Barta's bound for the XXZ model on a ring of 9 with a dangling site on each vertex

For 18 spins 1/2, H = Σ (−SᵢˣSⱼˣ − SᵢʸSⱼʸ + SᵢᶻSⱼᶻ) over 18 bonds: the path 1–2–…–9, 1–9, 1–10, 2–11, 3–12, 4–13, 5–14, 6–15, 7–16, 8–17, 9–18. Bound the lowest energy E with total Sᶻ = 0, and the step from E to the lowest energy with Sᶻ = 1.

Bounds are rounded outwards (lower ones down, upper ones up) unless marked “about”. Errors and the step's range come from the printed bounds.

Every exchange element is −1/2, though the graph has odd loops, so E ≥ min Hψ/ψ for any ψ > 0 on the 48,620 configurations with 9 spins down. If a counts antiparallel bonds, ψ = 1 has Hψ/ψ = 4.5 − a. As a is at most 17 and averages 18×2×9×9/(18×17) = 162/17, −12.5 ≤ E ≤ −5.029.

Take ψ = tᵃ with t = 1.3. Exchanging an antiparallel bond's spins adds −½t^(the change in a) to the diagonal energy. The worst configuration at each a:
a | configurations | down spins of the worst | Hψ/ψ
17 | 18 | {2,4,6,8,9,10,12,14,16} | −4 − ½(2 + 9t⁻² + 6t⁻⁴) ≥ −8.714
15 | 528 | {3,4,6,8,9,10,11,14,16} | −3 − ½(8 + 5t⁻² + 2t⁻⁴) ≥ −8.830
13 | 4572 | {3,4,7…11,14,15} | −2 − ½(t² + 12) ≥ −8.845
11 | 14,508 | {3…11} | −1 − ½(5t² + 6) ≥ −8.225
9 | 18,356 | {1…9} | −½(9t²) ≥ −7.605
7 | 8928 | {1,4…10,13} | 1 − ½(2t⁴ + 5t²) ≥ −6.082
5 | 1620 | {1,2,5,6,7,10,11,14,16} | 2 − ½(4t⁴ + t²) ≥ −4.558
3 | 90 | {1…5,10,11,12,14} | 3 − ½(2t⁴ + t²) ≥ −0.702
So E ≥ −8.845. Raising t worsens the row a = 13, and lowering it a = 15. Numerically, those values of a hold 33% and 42% of the true state's weight.

For comparison, H is half the sum of the stars of 1 and 3 bonds around every site, with the minima −(1 + 2)/4 and −(3 + 2)/4, so E ≥ ½(−9×0.75 − 9×1.25) = −9.

The eigenvector certifies −7.73540 ≤ E ≤ −7.73539. Barta's and Rayleigh's bounds, each optimized, with parameters counted after symmetry and errors relative to that upper end:
  tᵃ (1 parameter, 0.1 s): −8.841 (14%) and −6.982 (9.7%)
  a factor per bond (2 parameters, 0.1 s): −8.089 (4.6%) and −7.406 (4.3%)
  + pairs at distance 2 (4 parameters, 0.2 s): −8.008 (3.5%) and −7.453 (3.7%)
  + all pairs (11 parameters, 0.3 s): −7.909 (2.2%) and −7.696 (0.51%)
Rayleigh's best t is about 1.604, and at its unrounded value Barta's bound is about −12.5.

With 8 spins down, such functions give [−7.673, −7.237]. So by them alone the step lies between −7.673 + 7.696 = 0.023 and −7.237 + 7.909 = 0.672. That sector's eigenvector certifies [−7.31235, −7.31234], and the two eigenvectors narrow the difference to [0.42304, 0.42306].